Do 4pσ and 4fδ cross in LiH³⁺?

An electron in ℝ³ has H = −½Δ − 3/r_A − 1/r_B in atomic units, with A and B fixed R apart. In ξ = (r_A+r_B)/R and η = (r_B−r_A)/R, the level 4pσ has axial angular momentum m = 0, 2 nodes in ξ and one node in η, and 4fδ has m = 2, no node in ξ and one node in η (the names are those of the united atom). Are their energies E(R) ever equal?

Bounds are rounded outwards (lower ones down, upper ones up). The column "apart by at least" and the percentage come from the printed bounds.

4pσ starts from charge 4's 4p as −1/2 − (1/10)R². 3sσ and 4pσ never cross, so at large R they end at −1/2 (n = 3 on A) and −9/32 (n = 4 on A), 4pσ with parabolic numbers n₁ = 2, n₂ = 1. There it is about −9/32 − 1/R + 2/R².
4fδ starts from charge 4's 4f as −1/2. 3dδ and 4fδ never cross, so at large R they end at −1/2 (n = 3 on A) and −9/32 (n = 4 on A), 4fδ with parabolic numbers n₁ = 0, n₂ = 1. There it is about −9/32 − 1/R − 2/R².
These series put 4pσ lower at small R and 4fδ lower at large R.

With E = −2p²/R², 2r_Ar_B(H−E) is the sum of X = −∂(ξ²−1)∂ + m²/(ξ²−1) + p²(ξ²−1) − 4Rξ on ξ > 1 and Y = −∂(1−η²)∂ + m²/(1−η²) + p²(1−η²) − 2Rη on |η| < 1. 4pσ pairs X's third eigenvalue α with Y's second β, and 4fδ the lowest with the second. As α + β grows with p and vanishes at the level, a level is above a trial energy exactly when its α + β > 0 there. On Laguerre and Legendre series, X and Y are diagonal plus a sum of squares. Dropping the squares beyond a cut gives exact floors under α and β, and zeroing the coefficients beyond it gives ceilings.
At R = 1.5 and p = 0.755, 4pσ has α ≤ −2.85 and β ≤ 2.81, so α + β ≤ −0.04; 4fδ has α ≥ −12.17 and β ≥ 12.38, so α + β ≥ 0.21. So 4pσ < −2(0.755/1.5)² < 4fδ.
At R = 2 and p = 0.995, 4pσ has α ≥ −3.1 and β ≥ 3.2, so α + β ≥ 0.1; 4fδ has α ≤ −12.74 and β ≤ 12.67, so α + β ≤ −0.07. So 4fδ < −2(0.995/2)² < 4pσ.
Hence they cross between 1.5 and 2. At 2, cuts at N Laguerre and L Legendre terms give:
N | L | 4fδ | 4pσ | apart by at least | time
4 | 3 | [−0.527, −0.497] | [−0.519, −0.484] | overlap | 10 ms
4 | 5 | [−0.49776, −0.49773] | [−0.48944, −0.48919] | 0.00829 | 9 ms
4 | 7 | [−0.49774, −0.49773] | [−0.48922, −0.48920] | 0.00851 | 9 ms

Bisecting [1.5, 2], with cuts that enclose each level to 1/30 of their difference before rounding:
R | 4pσ | 4fδ | lower | N, L (each the larger of the two levels')
1.8 | [−0.4973, −0.4972] | [−0.4985, −0.4984] | 4fδ | 5, 6
1.6 | [−0.5055, −0.5053] | [−0.4990, −0.4989] | 4pσ | 5, 5
1.7 | [−0.5014, −0.5013] | [−0.4988, −0.4987] | 4pσ | 5, 6
1.75 | [−0.49928, −0.49927] | [−0.49861, −0.49859] | 4pσ | 5, 6
1.78 | [−0.49806, −0.49805] | [−0.49852, −0.49850] | 4fδ | 5, 6
1.76 | [−0.49887, −0.49886] | [−0.49858, −0.49856] | 4pσ | 5, 6
1.77 | [−0.498461, −0.498457] | [−0.498538, −0.498537] | 4fδ | 5, 6
1.765 | [−0.49867, −0.49866] | [−0.49856, −0.49855] | 4pσ | 5, 6
A crossing lies in [1.765, 1.77], a range of 0.28%. The product RE falls as R grows, by the virial theorem, so the energy there is between 1.77×(−0.49846)/1.765 ≥ −0.4999 and 1.765×(−0.49866)/1.77 ≤ −0.4972, using long cuts for 4pσ's floor at 1.77 and its ceiling at 1.765.

There, uncertified, 4pσ has kinetic energy 0.427, ⟨ξ⟩ = 2.92 and ⟨η⟩ = −0.17 in its eigenfunctions of X and Y, and 4fδ has 0.493, 4.13 and 0.0003, so the slopes differ by 0.066/1.77 ≈ 0.037.

Since RE falls, on a stretch [x, y] the difference 4pσ − 4fδ is at least (y × 4pσ's floor at y − x × 4fδ's ceiling at x)/y:
on [3.62, 4], (3.62×0.484 − 4×0.429)/4 ≥ 0.00902;
on [3.32, 3.62], (3.32×0.488 − 3.62×0.438)/3.62 ≥ 0.00955;
on [3.07, 3.32], (3.07×0.49 − 3.32×0.446)/3.32 ≥ 0.00710;
on [2.87, 3.07], (2.87×0.492 − 3.07×0.453)/3.07 ≥ 0.00694;
on [2.71, 2.87], (2.71×0.493 − 2.87×0.459)/2.87 ≥ 0.00651;
on [2.58, 2.71], (2.58×0.494 − 2.71×0.464)/2.71 ≥ 0.00630;
on [2.47, 2.58], (2.47×0.495 − 2.58×0.468)/2.58 ≥ 0.00589;
on [2, 2.002], (2×0.4977 − 2.002×0.4892)/2.002 ≥ 0.00800.
With 8 more such stretches, not shown, that excludes a crossing from 2 to 4.